The ground-state spin of Cu₁₂ as a truncated tetrahedron

All 12 sites are Cu²⁺ (s = 1/2). H = Σ J Sᵢ·Sⱼ over 18 bonds (model values, cm⁻¹):
J = 40 on the path 1–2–…–12, 1–11, 1–12, 2–4, 3–9, 5–7, 6–12, 8–10
Without diagonalizing, which total spin from 0 to 6 has the least energy E(S)? M is the total Sᶻ.

Bounds are rounded outwards (lower ones down, upper ones up). Differences and the percentage come from the printed bounds.

Lieb–Mattis fails on the loop 1–11–12–1, with its 3 antiferromagnetic bonds. A best collinear state turns 2, 3, 5, 6, 8, 11 down and frustrates 1–12, 2–3, 5–6, 9–10, for an energy −180 + 2×40 = −100 and |M| = 0. A matrix-product state certifies E(0) ≤ −228.03. Any sector with a lower bound above that is out.

Split H − 40M into solvable pieces, whose minima add up to a lower bound. S(A) sums the spins on the sites A, and a ⊗ b → c gives the sizes of two spins and of their sum. M′ is a piece's own M:
  40 S₁·S₂ − 40M′ is least at 1/2 ⊗ 1/2 → 0: 40×(−0.75) − 40×0 = −30; likewise S₃·S₉, S₄·S₅, S₆·S₁₂, S₇·S₈ and S₁₀·S₁₁
  20 S(1,11,12)² is least at spin 1/2: 20×0.75 = 15; likewise S(2,3,4)², S(5,6,7)² and S(8,9,10)²
The pieces' fields total 40 on every site. Subtract the squares' s(s+1) terms, 180. The sum is −6×30 + 4×15 − 180 = −300, so at M = S, E(S) ≥ −300 + 40S. That reaches −228.03 at S ≈ 1.80, and excludes S ≥ 2.

A moment bound minimizes ⟨H⟩ requiring only ⟨O†O⟩ ≥ 0 for spin polynomials O of a given degree (at degree 3, scalars and vectors on connected sites), and that S² acts as S(S+1) in the moments used. Optimality adds two facts about a sector's lowest state: ⟨[H, Sᵢ·Sⱼ×Sₖ]⟩ = 0, and ⟨[O, [H, O]]⟩ ≥ 0 for O = Σ c Sᵢ·Sⱼ. Certified bounds on E(S) (costs are for S = 0), with a dash where one wasn't run:
S | multiplets | degree 1 (5 moments, <0.1 s) ≥ | degree 2 (82, <0.1 s) ≥ | + optimality (82, 0.1 s) ≥ | + degree 3 (220, 0.3 s) ≥ | trial ≤
0 | 132 | −360.01 | −229.87 | −229.56 | −228.24 | −228.03
1 | 297 | −343.34 | −215.53 | −212.30 | −207.29 | −200.52
2 | 275 | −310.01 | −179.82 | – | – | –
The spins not listed are already excluded.

Degree 1 removes none; degree 2 removes S = 1. E(0) is enclosed to 0.21 cm⁻¹ (0.092% of 228.03). So the ground state has S = 0, as the collinear state suggests. The lowest level of another spin lies between −207.29 + 228.03 = 20.74 and −200.52 + 228.24 = 27.72 cm⁻¹ higher.

Uncertified, symmetrized ⟨Sᵢ·Sⱼ⟩ at S = 0 in the last relaxation (trial state in brackets), for one bond of each symmetry class: −0.58 (−0.59) on 1–2, −0.18 (−0.18) on 1–11.